Masses 1, 1 and 4 with charges 1, 2 and 2 in a 2D trap, at coupling 0.2

In the 2D continuum (ħ = 1), with no exchange symmetry imposed,
H = p₁²/2 + p₂²/2 + p₃²/8 + r₁²/2 + r₂² + r₃² + 0.4/r₁₂ + 0.4/r₁₃ + 0.8/r₂₃.
Bound the lowest energy E.

Final and intermediate bounds are rounded outwards (lower ones down, upper ones up), with their coefficients rounded in the safe direction. Gaps come from the printed bounds.

1. No repulsion. Dropping the positive repulsion leaves independent oscillators, so E ≥ (1 + √2 + √2/2) ≥ 3.121.

2. Tangents. By convexity in r², g/r ≥ 3g/(2d) − gr²/(2d³):
d = 1.5: 0.4/r₁₂ ≥ 0.4 − 0.119r₁₂²/2
d = 1.3: 0.4/r₁₃ ≥ 0.4615 − 0.183r₁₃²/2
d = 1.2: 0.8/r₂₃ ≥ 1 − 0.463r₂₃²/2
The potential is then at least 1.8615 + Σ Kᵢⱼrᵢ·rⱼ/2, with K = [0.698, 0.119, 0.183; 0.119, 1.418, 0.463; 0.183, 0.463, 1.354].

3. A sum of squares. For symmetric B and the mass matrix M, Σ ‖(∇ⱼ + (Br)ⱼ)ψ‖²/(2mⱼ) ≥ 0 says that the kinetic energy plus r·BM⁻¹Br/2 is at least Σ Bᵢᵢ/mᵢ. B = [0.82, 0.06, 0.12; 0.06, 1.17, 0.26; 0.12, 0.26, 2.24] leaves
K − BM⁻¹B = [0.0184, −0.0082, 0.0018; −0.0082, 0.0286, 0.006; 0.0018, 0.006, 0.0176],
which is diagonally dominant, hence nonnegative. Dropping it, E ≥ 1.8615 + (0.82 + 1.17 + 2.24/4) ≥ 4.411.

4. A Gaussian trial state. In exp(−r·Cr/20), ⟨pᵢ²⟩ = Cᵢᵢ/10, and each Cartesian component has the covariance 5C⁻¹. A component of rᵢⱼ has the variance σ² = 5(C⁻¹ᵢᵢ + C⁻¹ⱼⱼ − 2C⁻¹ᵢⱼ), and ⟨1/rᵢⱼ⟩ = √(π/2)/σ. Take C = [8, 1, 2; 1, 11, 4; 2, 4, 20], whose leading minors are 8, 87, 1584, with C⁻¹ = [204, −12, −18; −12, 156, −30; −18, −30, 87]/1584.
Kinetic energy: 0.05(8 + 11 + 20/4) = 1.2
Trap: 5(204 + 2·156 + 2·87)/1584 ≤ 2.1781
Repulsion: √(158.4π)·(0.4/√384 + 0.4/√327 + 0.8/√303) ≤ 1.9741
So E ≤ 1.2 + 2.1781 + 1.9741 ≤ 5.353.

Result: 4.411 ≤ E ≤ 5.353. The gap is 42.2% of the trial energy's rise above step 1, 2.232.

Second case. With no exchange symmetry imposed,
H = p₁²/2 + p₂²/2 + p₃²/8 + r₁²/2 + r₂² + r₃² + 1/r₁₂ + 1/r₁₃ + 2/r₂₃.

1. No repulsion. As in the last case.

2. Tangents. By convexity in r², g/r ≥ 3g/(2d) − gr²/(2d³):
d = 1.7: 1/r₁₂ ≥ 0.8823 − 0.204r₁₂²/2
d = 1.5: 1/r₁₃ ≥ 1 − 0.297r₁₃²/2
d = 1.5: 2/r₂₃ ≥ 2 − 0.593r₂₃²/2
The potential is then at least 3.8823 + Σ Kᵢⱼrᵢ·rⱼ/2, with K = [0.499, 0.204, 0.297; 0.204, 1.203, 0.593; 0.297, 0.593, 1.11].

3. A sum of squares. B = [0.68, 0.1, 0.22; 0.1, 1.07, 0.37; 0.22, 0.37, 1.91] leaves
K − BM⁻¹B = [0.0145, 0.00865, 0.00535; 0.00865, 0.013875, −0.001575; 0.00535, −0.001575, 0.012675],
which is diagonally dominant, hence nonnegative. Dropping it, E ≥ 3.8823 + (0.68 + 1.07 + 1.91/4) ≥ 6.109.

4. A Gaussian trial state. Take C = [6, 2, 2; 2, 10, 5; 2, 5, 16], whose leading minors are 6, 56, 746, with C⁻¹ = [135, −22, −10; −22, 92, −26; −10, −26, 56]/746.
Kinetic energy: 0.05(6 + 10 + 16/4) = 1
Trap: 5(135 + 2·92 + 2·56)/746 ≤ 2.8888
Repulsion: √(74.6π)·(1/√271 + 1/√211 + 2/√200) ≤ 4.1489
So E ≤ 1 + 2.8888 + 4.1489 ≤ 8.038.

Result: 6.109 ≤ E ≤ 8.038. The gap is 39.2% of the trial energy's rise above step 1, 4.917.

Third case. With no exchange symmetry imposed,
H = p₁²/2 + p₂²/2 + p₃²/8 + r₁²/2 + r₂² + r₃² + 2/r₁₂ + 2/r₁₃ + 4/r₂₃.

1. No repulsion. As in the last case.

2. Tangents. By convexity in r², g/r ≥ 3g/(2d) − gr²/(2d³):
d = 2: 2/r₁₂ ≥ 1.5 − 0.25r₁₂²/2
d = 1.8: 2/r₁₃ ≥ 1.6666 − 0.343r₁₃²/2
d = 1.8: 4/r₂₃ ≥ 3.3333 − 0.686r₂₃²/2
The potential is then at least 6.4999 + Σ Kᵢⱼrᵢ·rⱼ/2, with K = [0.407, 0.25, 0.343; 0.25, 1.064, 0.686; 0.343, 0.686, 0.971].

3. A sum of squares. B = [0.59, 0.14, 0.28; 0.14, 0.99, 0.46; 0.28, 0.46, 1.63] leaves
K − BM⁻¹B = [0.0197, −0.0034, −0.0007; −0.0034, 0.0114, 0.00395; −0.0007, 0.00395, 0.016775],
which is diagonally dominant, hence nonnegative. Dropping it, E ≥ 6.4999 + (0.59 + 0.99 + 1.63/4) ≥ 8.487.

4. A Gaussian trial state. Take C = [5, 2, 3; 2, 9, 6; 3, 6, 13], whose leading minors are 5, 41, 344, with C⁻¹ = [81, −8, −15; −8, 56, −24; −15, −24, 41]/344.
Kinetic energy: 0.05(5 + 9 + 13/4) = 0.8625
Trap: 5(81 + 2·56 + 2·41)/344 ≤ 3.9971
Repulsion: √(34.4π)·(2/√153 + 2/√152 + 4/√145) ≤ 6.8206
So E ≤ 0.8625 + 3.9971 + 6.8206 ≤ 11.681.

Result: 8.487 ≤ E ≤ 11.681. The gap is 37.3% of the trial energy's rise above step 1, 8.56.